Critical couplings of the tail 1/r⁶ + 1/r⁷ outside a hard core, from Birman–Schwinger traces

In the continuum in three dimensions, H = −∇² − g v(r) (ħ = 1, mass ½), with v(r) = 1/r⁶ + 1/r⁷ outside a hard core at r = 1, where the wavefunction vanishes. Bound states with ℓ = 0 appear at couplings g₁ < g₂ < …. Bound the first two from the sums Tₙ = Σⱼ gⱼ⁻ⁿ, then repeat for ℓ = 1 and for ℓ = 2.

Bounds are rounded outwards (lower ones down, upper ones up). Percentages come from the printed numbers.

At zero energy the decaying radial function is f/r, with f″ = −g v f and f(∞) = 1. It fits the core when the Jost function D(g) = f(1) vanishes. In f = Σ(−g)ⁿfₙ, with f₀ = 1, the step from v fₙ to fₙ₊₁ turns r^(−p) into r^(2−p)/((p − 2)(p − 1)). With D = Σ(−g)ⁿdₙ:

v f₀ = 1/r⁶ + 1/r⁷
f₁ = 1/(20r⁴) + 1/(30r⁵)
d₁ = 1/20 + 1/30 = 1/12 ≈ 0.08333333
v f₁ = 1/(20r¹⁰) + 1/(12r¹¹) + 1/(30r¹²)
f₂ = 1/(1440r⁸) + 1/(1080r⁹) + 1/(3300r¹⁰)
d₂ = 1/1440 + 1/1080 + 1/3300 = 457/237600 ≈ 0.001923401
v f₂ = 1/(1440r¹⁴) + 7/(4320r¹⁵) + 73/(59400r¹⁶) + 1/(3300r¹⁷)
f₃ = 1/(224640r¹²) + 1/(112320r¹³) + 73/(12474000r¹⁴) + 1/(792000r¹⁵)
d₃ = 1/224640 + 1/112320 + 73/12474000 + 1/792000 = 5311/259459200 ≈ 0.00002046950
d₄ ≈ 1.248824×10⁻⁷, d₅ ≈ 4.932911×10⁻¹⁰, d₆ ≈ 1.363745×10⁻¹²

Decimals are shown rounded, and later steps use unrounded values. D is the determinant Π(1 − g/gⱼ) of a positive kernel, so T₁ = d₁, T₂ = d₁T₁ − 2d₂, and so on by Newton's identities:

T₂ = 1/144 − 457/118800 = 23/7425 ≈ 0.003097643
T₃ = 23/89100 − 457/2851200 + 5311/86486400 = 6887/43243200 ≈ 0.0001592620
T₄ ≈ 0.000013271836 − 5.958009×10⁻⁶ + 1.705792×10⁻⁶ − 4.99530×10⁻⁷ ≈ 8.520089×10⁻⁶
T₅ ≈ 4.591495×10⁻⁷, T₆ ≈ 2.478101×10⁻⁸

Positivity means Tₙ^(−1/n) < g₁ < Tₙ₋₁/Tₙ. By Bonferroni's inequalities, the first zero of D cut off at order n is a lower bound for odd n and an upper one for even n. A validated node count gives 18.5206071 < g₁ < 18.5206072, and brackets give each printed bound's relative error, from the middle of that interval.

n | Tₙ^(−1/n) | Tₙ₋₁/Tₙ | zero at order n
1 | 12.0 (35%) | none | 12.0 (35%)
2 | 17.96 (3.0%) | 27.0 (46%) | none
3 | 18.448 (0.39%) | 19.45 (5.0%) | 18.11 (2.2%)
4 | 18.509 (0.063%) | 18.70 (0.97%) | 18.555 (0.19%)
5 | 18.5186 (0.011%) | 18.557 (0.20%) | 18.5188 (0.0098%)
6 | 18.52024 (0.0020%) | 18.5283 (0.042%) | 18.520675 (0.00037%)

Four traces also define a 2×2 Ritz problem, (T₁ − gT₂)(T₃ − gT₄) = (T₂ − gT₃)², or g² − 210.8100g + 3577.003 = 0. Its roots G₁ ≈ 18.611 and G₂ ≈ 192.20 give g₁ ≤ 18.611, 2.0 times closer than T₃/T₄, and g₂ ≤ 193. Taking G₂⁻⁴ ≈ 7.33×10⁻¹⁰ out of T₄ raises that trace's bound from 18.50925 to g₁ ≥ 18.50965, which removes 3.5% of its error. Taking G₁⁻² ≈ 0.0028871 out of T₂ gives g₂ ≥ 68.9, which is 18% below the node count's g₂ ≈ 83.953.

For ℓ = 1, the divisor is (p − 2)(p + 1):
v f₀ = 1/r⁶ + 1/r⁷
f₁ = 1/(28r⁴) + 1/(40r⁵)
d₁ = 1/28 + 1/40 = 17/280 ≈ 0.06071429
v f₁ = 1/(28r¹⁰) + 17/(280r¹¹) + 1/(40r¹²)
f₂ = 1/(2464r⁸) + 17/(30240r⁹) + 1/(5200r¹⁰)
d₂ = 1/2464 + 17/30240 + 1/5200 = 112/96525 ≈ 0.001160321
d₃ ≈ 0.00001079092, d₄ ≈ 5.927075×10⁻⁸
T₂ = 289/78400 − 224/96525 = 82673/60540480 ≈ 0.001365582
T₃ = 1405441/16951334400 − 34/482625 + 1110589/34306272000 ≈ 0.00004483504
T₄ ≈ 2.722128×10⁻⁶ − 1.584514×10⁻⁶ + 6.551632×10⁻⁷ − 2.370830×10⁻⁷ ≈ 1.555694×10⁻⁶
Then g² − 290.8346g + 7504.045 = 0, so 28.316 ≤ g₁ ≤ 28.62 and, from T₂, 83 ≤ g₂ ≤ 263.

For ℓ = 2, the divisor is (p − 2)(p + 3):
v f₀ = 1/r⁶ + 1/r⁷
f₁ = 1/(36r⁴) + 1/(50r⁵)
d₁ = 1/36 + 1/50 = 43/900 ≈ 0.04777778
v f₁ = 1/(36r¹⁰) + 43/(900r¹¹) + 1/(50r¹²)
f₂ = 1/(3744r⁸) + 43/(113400r⁹) + 1/(7500r¹⁰)
d₂ = 1/3744 + 43/113400 + 1/7500 = 114931/147420000 ≈ 0.0007796161
d₃ ≈ 6.442395×10⁻⁶, d₄ ≈ 3.219639×10⁻⁸
T₂ = 1849/810000 − 114931/73710000 = 1111/1535625 ≈ 0.0007234839
T₃ ≈ 0.00003456645 − 0.00003724832 + 0.00001932719 ≈ 0.00001664532
T₄ ≈ 7.9527628×10⁻⁷ − 5.6403969×10⁻⁷ + 3.0780334×10⁻⁷ − 1.2878556×10⁻⁷ ≈ 4.102544×10⁻⁷
Then g² − 382.7854g + 13767.32 = 0, so 39.514 ≤ g₁ ≤ 40.19 and, from T₂, 97 ≤ g₂ ≤ 343.

In these two cases node counts give g₁ ≈ 28.355 and 39.610, and g₂ ≈ 105.00 and 127.43, so g₂/g₁ goes from 4.53 to 3.70 and 3.22. Bargmann's 1/T₁ now falls short of g₁ by 42% and 47%, and T₂^(−1/2) by 4.6% and 6.1%. Since 40.19 < 68.9, the first ℓ = 2 level binds before the second ℓ = 0 level.